Two strictly correlated electrons in a power-law cloud

In continuous three-dimensional space, two electrons have a density ρ ∝ (1 + r²/4)⁻⁵. Pairs at distance d repel with w = exp(−d/2)/d. V is the least mean repulsion of any plan, a joint distribution of the two positions with density ρ.

Bounds on the repulsion are rounded outwards (lower ones down, upper ones up). Gaps come from the printed numbers.

The distance is at most r₁ + r₂, with equality on opposite sides of the centre. Its mean is therefore at most ∫rρ ≈ 2.716, and as w is falling and convex, V ≥ w(∫rρ) ≥ 0.0946. Convexity also makes it best to match small radii with large ones, since swapping partners brings two distances closer together whenever one pair has both larger radii. With N(r) the mean number within r, the optimal plan has N(r₁) = t and N(r₂) = 2 − t, for t uniform in (0, 1). The two radii meet at r = 1.22.

To bound its energy, cut t into K equal slices. Since w is convex, a pair's mean repulsion in a slice is at least w at its mean distance (Jensen), and at most the chord of w there, drawn across all distances that the positions' ranges allow (w at the least, if they are unbounded). For K = 5, with the chords from unrounded radii:
t | inner radius | outer radius | mean distance | repulsion ≥ | ≤
0 to 0.2 | 0 to 0.571 | 2.30 to ∞ | 0.4165 + 2.952 | 0.0550 | 0.1383
0.2 to 0.4 | 0.571 to 0.759 | 1.86 to 2.30 | 0.6694 + 2.054 | 0.0940 | 0.0982
0.4 to 0.6 | 0.759 to 0.917 | 1.59 to 1.86 | 0.839 + 1.72 | 0.1087 | 0.1111
0.6 to 0.8 | 0.917 to 1.07 | 1.39 to 1.59 | 0.99199 + 1.4896 | 0.1165 | 0.1183
0.8 to 1 | 1.07 to 1.22 | 1.22 to 1.39 | 1.144 + 1.305 | 0.1200 | 0.1216

Averaging over the slices, with the last upper bound standing for V in gap/V:
K | V ≥ | V ≤ | gap/V | time
1 | 0.0946 | 0.4443 | 350% | <0.01 s
2 | 0.0970 | 0.1876 | 91% | <0.01 s
5 | 0.09884 | 0.11750 | 19% | <0.01 s
20 | 0.09976 | 0.10174 | 2.0% | 0.02 s
100 | 0.099936 | 0.100097 | 0.16% | 0.1 s
500 | 0.0999576 | 0.0999708 | 0.013% | 0.6 s

The dual certificate is the Kantorovich potential u, with u′(r) = w′(r + f), where f is the partner's radius, and u(∞) = 0. Then u(r₁) + u(r₂) − w(d) is greatest on the plan, where it equals 0.2826, so V = ∫ρu − 0.2826. Uncertified values:
r | N(r) | f | w(r + f) | u(r) | u(f)
0.2 | 0.011 | 4.28 | 0.0238 | 0.2814 | 0.0250
0.34 | 0.049 | 3.19 | 0.0485 | 0.2775 | 0.0535
0.51 | 0.149 | 2.477 | 0.0752 | 0.2689 | 0.0888
0.67 | 0.298 | 2.046 | 0.0947 | 0.2573 | 0.1200
0.8 | 0.450 | 1.7847 | 0.1063 | 0.2458 | 0.1431
0.92 | 0.604 | 1.59 | 0.1136 | 0.2340 | 0.1623
1 | 0.711 | 1.477 | 0.1170 | 0.2256 | 0.1740
1.1 | 0.843 | 1.353 | 0.1196 | 0.2149 | 0.1873
1.3 | 1.095 | 1.147 | 0.1202 | 0.1930 | 0.2098
1.5 | 1.312 | 0.983 | 0.1164 | 0.1716 | 0.2274
1.9 | 1.624 | 0.739 | 0.1013 | 0.1325 | 0.2514
2.5 | 1.856 | 0.503 | 0.0742 | 0.0874 | 0.2694